Hydrogen in a hard sphere with an axial octupole and a magnetic field

In atomic units and without spin, H = ½(p + A)² − 1/r + 0.6(2z³ − 3x²z − 3y²z), with A = ½(−y, x, 0), in the continuum ball r < 2, with ψ = 0 at its wall. Enclose E, the lowest level with L_z = 0. Levels are counted within that sector.

Bounds are rounded outwards (lower ones and floors down, upper ones up). Gaps come from the printed numbers.

Split off U = 0.6(2z³ − 3x²z − 3y²z) + 0.125(x² + y²), which is at least −9.6 in the ball. The rest, including ½L_z, separates, and local energies bound its first levels:
level | orbital | at least | with U = −9.6
1 | 1s | −0.126 | −9.726
2 | 2p | 1.576 | −8.024
3 | 3d | 3.327 | −6.273
4 | 2s | 3.327 | −6.273
5 | 4f | 5.342 | −4.258
6 | 3p | 6.269 | −3.331
7 | 5g | 7.646 | −1.954
8 | 4d | 9.314 | −0.286
9 | 3s | 9.314 | −0.286
10 | 6h | 10.245 | 0.645
11 | 5f | 12.631 | 3.031

Try f = (2 − r)Y(0, 0), where Y(ℓ, m) are normalized spherical harmonics with Condon–Shortley signs.
  (2z³ − 3x²z − 3y²z)Y(0, 0) = r³[(2√7/7)Y(3, 0)], and ⟨r³⟩ = 10/7.
  (x² + y²)Y(0, 0) = r²[(2/3)Y(0, 0) − (2√5/15)Y(2, 0)], and ⟨r²⟩ = 8/7.
With ⟨½p²⟩ = 5/4 and ⟨1/r⟩ = 5/4, E ≤ 1.25 − 1.25 + 2/21 ≤ 0.096, and the variance is 1.513. Temple's bound E ≥ ⟨H⟩ − variance/(ρ − ⟨H⟩) needs a floor ρ under level 2 but above ⟨H⟩, and −8.024 is too low.

To raise it, replace U by sU − 9.6(1 − s), so that every level rises with s. A floor ρ for one level then stays valid at larger s. There, each negative root of (H − ρ)v = μ(H − ρ)²v in a basis gives a floor ρ + 1/μ for one of the levels below (Lehmann). With 105 polynomials, and each s chosen beforehand from their Ritz values:
s | floor used | new floors, from level 1 | seconds, given the matrices
0.2 | 3.031 for level 11 | −7.794, −6.112, −4.371, −4.321, −2.306, −1.423, 0.007, 1.617, 1.655, 2.617 | 0.006
0.25 | 2.617 for level 10 | −7.313, −5.641, −3.905, −3.832, −1.815, −0.953, 0.502, 2.085, 2.138 | 0.005
0.4 | 2.085 for level 8 | −5.870, −4.244, −2.526, −2.367, −0.339, 0.443, 1.993 | 0.005
0.55 | 1.993 for level 7 | −4.432, −2.873, −1.173, −0.900, 1.137, 1.827 | 0.007
0.6 | 1.827 for level 6 | −3.953, −2.423, −0.727, −0.411, 1.628 | 0.006
0.8 | 1.628 for level 5 | −2.045, −0.652, 1.041, 1.543 | 0.006
0.85 | 1.543 for level 4 | −1.570, −0.218, 1.479 | 0.007
1 | 1.479 for level 3 | −0.150, 1.064 | 0.006
With ρ = 1.064 as the floor for level 2, the single function f gives about 0.0952 − 1.513/0.9688, so E ≥ −1.5. Three orthogonal functions, each normalized, do better:
function | row of H | row of H² | coefficient
(2 − r)Y(0, 0) | 0.095, 0.724, 0.893 | 1.522, 4.758, 6.700 | 15
(2 − r)(r − 1)Y(0, 0) | 0.724, 3.611, 1.182 | 4.758, 22.953, 15.964 | −3
r³(2 − r)Y(3, 0) | 0.893, 1.182, 6.329 | 6.700, 15.964, 71.954 | −1
That mixture has ⟨H⟩ ≈ −24.655/235 ≈ −0.105, ⟨H²⟩ ≈ 87.545/235 ≈ 0.373 and variance 0.362, so −0.42 ≤ E ≤ −0.10.

Lehmann's lower bound is Temple's for the best mixture. Here it and Ritz's upper bound use polynomials in r, x, y and z that vanish at the wall, and Δ ≈ 1.21 is the distance to level 2.
degree | functions | Lehmann from 1.064 | Ritz | gap/Δ | seconds, given the matrices
1 | 1 | −1.5 | 0.1 | 1.3 | 0.006
2 | 3 | −0.51 | −0.04 | 0.39 | 0.005
3 | 6 | −0.40 | −0.05 | 0.29 | 0.005
4 | 10 | −0.29 | −0.13 | 0.13 | 0.005
5 | 15 | −0.166 | −0.145 | 0.017 | 0.005
7 | 28 | −0.1554 | −0.1484 | 0.0058 | 0.005
9 | 45 | −0.14936 | −0.14908 | 2.3e-4 | 0.007
11 | 66 | −0.149131 | −0.149109 | 1.8e-5 | 0.006
14 | 105 | −0.14911006 | −0.14910978 | 2.3e-7 | 0.01
The first floor, −8.024, is below E itself.

The best function has ⟨2z³ − 3x²z − 3y²z⟩ ≈ −0.386 (f has 0) and ⟨x² + y²⟩ ≈ 0.571 (f has 0.762), and its largest weights are 0.9744 on Y(0, 0), 0.0195 on Y(3, 0), 0.0032 on Y(2, 0), 0.0020 on Y(1, 0) and 5.0e-4 on Y(4, 0) (uncertified).

Scaling the applied fields:
factor | steps in s | level 2's floor before | after | lower | upper
0.1 | 1 | 0.616 | 1.571 | −0.12511 | −0.12510
0.3 | 2 | −1.304 | 1.533 | −0.12605 | −0.12604
0.7 | 5 | −5.144 | 1.335 | −0.13279 | −0.13278
1 | 8 | −8.024 | 1.064 | −0.14912 | −0.14910
At factor 1.3 no bound was found.